Blume–Emery–Griffiths model on the diamond lattice, with J₁, J₂, K₁ and D

The infinite diamond lattice has sites (0,0,0), (1,1,1), repeated with periods (2,2,0), (2,0,2) and (0,2,2), with metric R² = x² + y² + z². Each site has a spin S = 0 or ±1, and H = Σ J SᵢSⱼ + Σ K Sᵢ²Sⱼ² + Σ D Sᵢ², counting each pair once, with couplings labelled by symmetry class.

class | R² | example | pairs per site
1 | 3 | (0,0,0) to (1,1,1) | 2
2 | 8 | (0,0,0) to (2,2,0) | 6

Bound the ground-state energy per site, E₀, for (J₁, J₂, K₁, D) = (4, 3, 2, −3), (3, 1, 1, 1), (−3, 2, 1, 3), (4, 1, −4, 1), (−12, 1, 8, 1), (3, 2, −1, 3) and (−4, −2, 1, 2).

With spatial averages Q = ⟨S²⟩, C = ⟨SᵢSⱼ⟩ and X = ⟨Sᵢ²Sⱼ²⟩, the energy per site is E = 2J₁C₁ + 6J₂C₂ + 2K₁X₁ + DQ. An inequality that holds in every state of a small cluster can be averaged over all the cluster's symmetry images. That makes it a linear constraint on these moments in any configuration, periodic or not. Below, a, b, c, … are the values on a cluster's sites, in order, and brackets give the classes of their pairs. Each step adds a constraint that the last optimum violates, and minimizes E again. The steps were picked from a wider search, with the final certificate known.

For (4, 3, 2, −3), E = −3Q + 8C₁ + 18C₂ + 4X₁. Term by term, E ≥ −29 at the moments (Q, C₁, C₂, X₁) = (1, −1, −1, 0).
On the pair a (0,0,0), b (1,1,1) [in class 1], ab + a²b² ≥ 0 in all 3² states, so L₁ = C₁ + X₁ ≥ 0. It was −1 at the last optimum; now linear programming gives E ≥ −25 at (1, −1, −1, 1).
On the equilateral triangle a (2,−2,0), b (0,0,0), c (2,0,2) [all pairs in class 2], ab + ac + bc ≥ −1 in all 3³ states, so L₂ = 1 + 3C₂ ≥ 0. It was −2; now E ≥ −13 at (1, −1, −1/3, 1).
On (0,0,0), (2,2,0), (1,1,1) [ac, bc in class 1; ab in 2], a² + b² + 2c² + 2ab + 2ac + 2bc − a²c² − b²c² ≥ 0 in all 3³ states, so L₃ = 2Q + 2C₁ + C₂ − X₁ ≥ 0. It was −4/3; now E ≥ −101/9 at (1, −5/9, −1/3, 5/9).
On the sites of L₁, −a² − b² + a²b² ≥ −1 in all 3² states, so L₄ = 1 − 2Q + X₁ ≥ 0. It was −4/9; now E ≥ −28/3 at (2/3, −1/3, −1/3, 1/3).
On the centred tetrahedron a (0,0,0), b (2,2,0), c (1,1,1), d (2,0,2), e (0,2,2), add these lines, whose means follow the arrows:
  a² + b² + d² + e² → 4Q
  ac + bc + cd + ce → 4C₁
  2(ab + ad + ae + bd + be + de) → 12C₂
Over 3⁵ states the least sum is 0, so L₅ = Q + C₁ + 3C₂ ≥ 0. It was −2/3; now E ≥ −29/5 at (1, −2/5, −1/5, 1).
On the sites of L₅, add:
  4c² + a² + b² + d² + e² → 8Q
  2(ac + bc + cd + ce) → 8C₁
  2(ab + ad + ae + bd + be + de) → 12C₂
  −(a²c² + b²c² + c²d² + c²e²) → −4X₁
Over 3⁵ states the least sum is 0, so L₆ = 2Q + 2C₁ + 3C₂ − X₁ ≥ 0. It was −2/5; now E ≥ −16/3 at (2/3, −1/3, −1/9, 1/3).
On the sites of L₅, add:
  2c² + a² + b² + d² + e² → 6Q
  3(ac + bc + cd + ce) → 12C₁
  2(ab + ad + ae + bd + be + de) → 12C₂
Over 3⁵ states the least sum is 0, so L₇ = Q + 2C₁ + 2C₂ ≥ 0. It was −2/9; now E ≥ −26/5 at (4/5, −1/5, −1/5, 3/5).
The certificate is E + 26/5 = (26/5)L₄ + (22/5)L₅ + (6/5)L₆ + (3/5)L₇, in which no term is negative. From above, a search of periodic cells suggests S = 0 where 2x + z ≡ 0 mod 5; S = −1 for 3, 4; otherwise S = +1 (10-site cell). Per cell SᵢSⱼ sums to −4 over 20 and −12 over 60 pairs, which matches the optimum, so E₀ = −26/5.
Relative to the ordering energy (a uniformly random configuration’s energy minus this one’s), −2/9 + 26/5 = 224/45, the gap went 478%, 398%, 157%, 121%, 83%, 12%, 2.7%, 0, and dropping one constraint reopens it to 76% (L₄), 33% (L₅), 6.0% (L₆) or 2.7% (L₇). For general couplings the multipliers are (2J₁ + 6J₂ − 6K₁ − 4D)/5 on L₄, (12J₂ + 8K₁ + 2D − 6J₁)/5 on L₅, (2J₁ + 6J₂ − 16K₁ − 4D)/5 on L₆ and (6J₁ − 12J₂ + 12K₁ + 3D)/5 on L₇. Varying J₂ alone, the proof holds for 2 ≤ J₂ ≤ 13/4. Below 2 the structure is beaten by S = −1 where x + 5y − z ≡ 0, 4, 13, 17 mod 24; S = +1 for 1, 5, 12, 16; otherwise S = 0 (12-site cell), with moments (2/3, −1/6, −1/6, 1/3). Above 13/4 it is beaten by S = −1 where y ≡ 0, 3 mod 4; otherwise S = +1 (4-site cell), with moments (1, 0, −1/3, 1).

For (3, 1, 1, 1), E = Q + 6C₁ + 6C₂ + 2X₁. With L₁ to L₇, E ≥ −6/7 at (4/7, −1/7, −1/7, 1/7).
The certificate is E + 6/7 = (8/7)L₁ + (6/7)L₄ + (4/7)L₅ + (15/7)L₇. Take S = −1 at (1,1,−3), (0,0,0), (−2,2,0), (2,2,0), (0,4,0), (1,−1,3), (−1,1,3), (3,1,3), (1,3,3), (−2,0,6), (0,2,6), (3,1,7); S = +1 at (0,−2,−2), (−2,0,−2), (2,0,−2), (0,2,−2), (1,1,1), (−1,3,1), (0,−2,2), (−2,0,2), (1,1,5), (−1,3,5), (3,3,5), (1,5,5); otherwise S = 0, with periods (4,4,0), (4,−4,0), (0,−2,10) (40-site cell). Per cell SᵢSⱼ sums to −16 over 80 and −24 over 240 pairs, and the moments are (3/5, −1/5, −1/10, 1/5), so −6/7 ≤ E₀ ≤ −4/5. The gap, (4/7)·(1/10) = 2/35, comes from L₅ = 1/10. The search did not close it.
Relative to the ordering energy, 14/9 + 4/5 = 106/45, the gap is 2.4%, and dropping one constraint widens it to 8.5% (L₁), 30% (L₄), 8.5% (L₅) or 23% (L₇). The simpler choice of S = −1 where z ≡ 0 mod 3; S = +1 for 1; otherwise S = 0 (6-site cell) has moments (2/3, −1/3, 0, 1/3), so the certificate's nonzero term is L₅ = 1/3, and it lies (4/7)·(1/3) = 4/21 above the lower bound.

For (−3, 2, 1, 3), E = 3Q − 6C₁ + 12C₂ + 2X₁. With L₁ to L₇, E ≥ −10 at (0, 1, −1/3, 0).
On the sites of L₁, the integer N = b−a has ⟨N⟩ = 0 and ⟨N²⟩ = 2Q − 2C₁, so N(N−1) ≥ 0 gives L₈ = Q − C₁ ≥ 0. It was −1; now E ≥ −11/2 at (1/2, 1/2, −1/3, 0).
On the sites of L₁, −ab + a²b² ≥ 0 in all 3² states, so L₉ = −C₁ + X₁ ≥ 0. It was −1/2; now E ≥ −5 at (1, 1, −1/3, 1).
On the sites of L₃, (2c−a−b)(2c−a−b−1) ≥ 0 gives L₁₀ = 3Q − 4C₁ + C₂ ≥ 0. It was −4/3; now E ≥ −11/3 at (13/21, 8/21, −1/3, 8/21).
On the sites of L₅, add:
  a² + b² + d² + e² → 4Q
  −(ac + bc + cd + ce) → −4C₁
  2(ab + ad + ae + bd + be + de) → 12C₂
Over 3⁵ states the least sum is 0, so L₁₁ = Q − C₁ + 3C₂ ≥ 0. It was −16/21; now E ≥ −11/14 at (11/14, 4/7, −1/14, 4/7).
On the sites of L₅, add:
  2c² + a² + b² + d² + e² → 6Q
  −3(ac + bc + cd + ce) → −12C₁
  2(ab + ad + ae + bd + be + de) → 12C₂
Over 3⁵ states the least sum is 0, so L₁₂ = Q − 2C₁ + 2C₂ ≥ 0. It was −1/2; now E ≥ −4/7 at (4/7, 1/7, −1/7, 1/7).
The certificate is E + 4/7 = (4/7)L₄ + (10/7)L₉ + (26/7)L₁₁ + (3/7)L₁₂. Take S = −1 where y ≡ 1 mod 4; S = +1 for 3; otherwise S = 0 (4-site cell). Per cell SᵢSⱼ sums to 0 over 8 and −4 over 24 pairs, and the moments are (1/2, 0, −1/6, 0), so −4/7 ≤ E₀ ≤ −1/2. The gap, (3/7)·(1/6) = 1/14, comes from L₁₂ = 1/6. The search did not close it.
Relative to the ordering energy, 26/9 + 1/2 = 61/18, the gap went 280%, 148%, 133%, 93%, 8.4%, 2.1%, and dropping one constraint widens it to 15% (L₄), 7.4% (L₉), 17% (L₁₁) or 8.4% (L₁₂). The simpler choice of S = 0 everywhere has moments (0, 0, 0, 0), so the certificate's nonzero term is L₄ = 1, and it lies (4/7)·1 = 4/7 above the lower bound.

For (4, 1, −4, 1), E = Q + 8C₁ + 6C₂ − 8X₁. With L₁ to L₁₂, E ≥ −11 at (1, −1/2, 0, 1).
The certificate is E + 11 = 2L₃ + 2L₇ + 5(1 − Q) + 6(1 − X₁). Take S = −1 where x + y − z ≡ 0, 5 mod 8; otherwise S = +1 (4-site cell). Per cell SᵢSⱼ sums to −4 over 8 and 0 over 24 pairs, which matches the optimum, so E₀ = −11.
Relative to the ordering energy, −26/9 + 11 = 73/9, dropping one constraint reopens the gap to 12% (L₃). Dropping just L₇ costs nothing. As C₁ = −1/2 + L₃ − (1/2)L₇ + (3/2)(1 − Q) − (1 − X₁), any configuration within ε of E₀ has −1/2 − (1/4)ε ≤ C₁ ≤ −1/2 + (1/2)ε.

For (−12, 1, 8, 1), E = Q − 24C₁ + 6C₂ + 16X₁. With L₁ to L₁₂, E ≥ −22/7 at (6/7, 5/7, 2/7, 5/7).
On the sites of L₅, add:
  6c² + a² + b² + d² + e² → 10Q
  −5(ac + bc + cd + ce) → −20C₁
  2(ab + ad + ae + bd + be + de) → 12C₂
Over 3⁵ states the least sum is 0, so L₁₃ = 5Q − 10C₁ + 6C₂ ≥ 0. It was −8/7; now E ≥ −2 at (2/3, 1/3, 0, 1/3).
The certificate is E + 2 = 2L₄ + 14L₉ + L₁₃. Take S = −1 where z ≡ 0, 5 mod 6; S = +1 for 2, 3; otherwise S = 0 (6-site cell). Per cell SᵢSⱼ sums to 4 over 12 and 0 over 36 pairs, which matches the optimum, so E₀ = −2.
Relative to the ordering energy, 70/9 + 2 = 88/9, the gap went 12%, 0, and dropping one constraint reopens it to 10% (L₄), 66% (L₉) or 12% (L₁₃). For general couplings the multipliers are (−2J₁ − 2K₁ − 2D)/3 on L₄, (2J₁ + 8K₁ + 2D)/3 on L₉, (4J₁ + 15J₂ + 4K₁ + D)/2 on L₁₂ and (−4J₁ − 9J₂ − 4K₁ − D)/6 on L₁₃. Varying K₁ alone, the proof holds for 8 ≤ K₁ ≤ 19/2.

For (3, 2, −1, 3), E = 3Q + 6C₁ + 12C₂ − 2X₁. With L₁ to L₁₃, E ≥ −3 at (1, 0, −1/3, 1).
The certificate is E + 3 = 2L₅ + 2L₆ + 3(1 − Q). Take S = −1 where y ≡ 0, 3 mod 4; otherwise S = +1 (4-site cell). Per cell SᵢSⱼ sums to 0 over 8 and −8 over 24 pairs, which matches the optimum, so E₀ = −3.
Relative to the ordering energy, 10/9 + 3 = 37/9, dropping one constraint reopens the gap to 12% (L₆). Dropping just L₅ costs nothing. The simpler choice of S = 0 everywhere has moments (0, 0, 0, 0), so the certificate's nonzero term is 1 − Q = 1, and it lies 3·1 = 3 above the lower bound.

For (−4, −2, 1, 2), E = 2Q − 8C₁ − 12C₂ + 2X₁. With L₁ to L₁₃, E ≥ −16 at (1, 1, 1, 1).
The certificate is E + 16 = 2L₈ + 2L₉ + 4(1 − C₁) + 12(1 − C₂). Take S = −1 everywhere. Per cell SᵢSⱼ sums to 4 over 4 and 12 over 12 pairs, which matches the optimum, so E₀ = −16.
For general couplings the multipliers are D on L₈, 2K₁ on L₉, −2J₁ − 2K₁ − D on (1 − C₁) and −6J₂ on (1 − C₂). Varying K₁ alone, the proof holds for 0 ≤ K₁ ≤ 3.

The searches whose results were kept took 3 s.